Vibrational levels v = 0 to 5 of ³⁹K⁷⁸Se

The ²Π state of ³⁹K⁷⁸Se, not rotating and with electron spin ignored, is modelled in cm⁻¹ on the whole line by

H = −0.649 d²/dx² + V, V = 14870y² − 600y³ + 1100y⁴ − 300y⁵, y = 1 − e⁻ˣ < 1.

Here x = 1(r − 2.999) for a bond length r in Å, and the reduced mass 25.975 u gives the kinetic coefficient K = 0.649. V was fitted to CCSD(T)/def2-TZVPP energies from 2.69 to 3.43 Å (rms error 0.7 cm⁻¹ about its unrounded minimum) and made to keep a single well outside that range; the rounded numbers define H.

Enclose the eigenvalues E₀ < … < E₅. Could a single Morse curve have these 6 levels? All claims are about this model, not about experiment.

Bounds, including derived ones and any figure marked "at least", are rounded outwards (lower ones down, upper ones up). Unless stated otherwise, widths and differences come from the printed numbers.

A lower bound on E₅ from a trial function needs one on E₆ first. The Morse curve M = 14830(y − 0.0006)² − 1 lies under V, since V − M ≈ 0.9947 + 17.8y + 40y² − 600y³ + 1100y⁴ − 300y⁵ is never negative for y ≤ 1 (Sturm's theorem). Its levels, 196.0931(v + ½) − 0.649(v + ½)² − 1, are lower bounds by the min–max principle: E₀ ≥ 96.8, E₁ ≥ 291.6, E₂ ≥ 485.1, E₃ ≥ 677.3, E₄ ≥ 868.2, E₅ ≥ 1057.8 and E₆ ≥ 1246.1.

As trial functions take φ_v = exp(−(151.07 − v)x − 151.7e⁻ˣ) L_v^(302.14 − 2v)(303.4e⁻ˣ), with L a Laguerre polynomial. They are the eigenfunctions of a Morse curve close to 14935(y − 0.000857)², and their mean energies ε and variances σ² are rational. Kato's inequalities, ε − σ²/(β − ε) ≤ E_v ≤ ε + σ²/(ε − α) for E_(v−1) ≤ α < ε < β ≤ E_(v+1), pass each level's best bound so far to its neighbour. Going down, the first step is 1061.89987 − 8.3457/(1246.1 − 1061.89987) for E₅. Going up from E₀ ≤ 98.1106, the first step is 293.34215 + 2.7640/195.23155 for E₁.

v | ε | σ² | lower | upper
0 | 98.11052 | 1.365 | 98.1035 | 98.1106
1 | 293.34215 | 2.7640 | 293.3278 | 293.3564
2 | 487.33855 | 2.6419 | 487.3248 | 487.3522
3 | 680.09806 | 2.5258 | 680.0848 | 680.1112
4 | 871.61904 | 3.9292 | 871.5983 | 871.6396
5 | 1061.89987 | 8.3457 | 1061.8545 | 1061.9438

Lehmann's method uses all functions at once: if (H − λ)(H − 1246.1) is negative on a j-dimensional space, at least j levels lie between λ and 1246.1, and as at most 6 lie below that, E_(6−j) > λ. Take exp(−(146.07 + k)x − 151.7e⁻ˣ) for k = 0, …, N − 1, which span φ₀ to φ₅ at N = 6. With Ritz values from above, the widths, in parts per million of the fundamental (195.2 cm⁻¹), are as follows. The first row is the table above, and the others are taken before rounding. Only the first row's time includes optimizing the exponents.

functions | E₀ | E₁ | E₂ | E₃ | E₄ | E₅ | time
one each | 36 | 150 | 140 | 140 | 210 | 460 | 600 ms
N = 6 | 0.0014 | 0.096 | 2.1 | 15 | 43 | 200 | 7 ms
N = 10 | <0.001 | <0.001 | <0.001 | <0.001 | 0.0023 | 0.037 | 10 ms
N = 14 | <0.001 | <0.001 | <0.001 | <0.001 | <0.001 | <0.001 | 10 ms

Combining the same 6 functions divides the width by 26000 for E₀, and by 2.3 for E₅. For v = 2, ε is provably below E_v (by 0.0017), so the mean alone would have been a false upper bound. The best of these enclosures for ³⁹K⁷⁸Se, rounded outwards, are:

v | E_v | E_v − 2E_(v−1) + E_(v−2)
0 | [98.10402, 98.10403] | –
1 | [293.34171, 293.34172] | –
2 | [487.34029, 487.34030] | [−1.23913, −1.23909]
3 | [680.09806, 680.09807] | [−1.24083, −1.24079]
4 | [871.61334, 871.61335] | [−1.24251, −1.24247]
5 | [1061.88451, 1061.88452] | [−1.24413, −1.24409]

A Morse spectrum has equal second differences, so these levels are not one. Extrapolating it from the lowest three gives 10E₂ − 15E₁ + 6E₀ for v = 5. That lies in [1061.90122, 1061.90153], and is too high by at least 0.016 cm⁻¹.

Gaps and ratios use the printed bounds unless stated. Intermediate decimals and uncertified values are each rounded from full precision.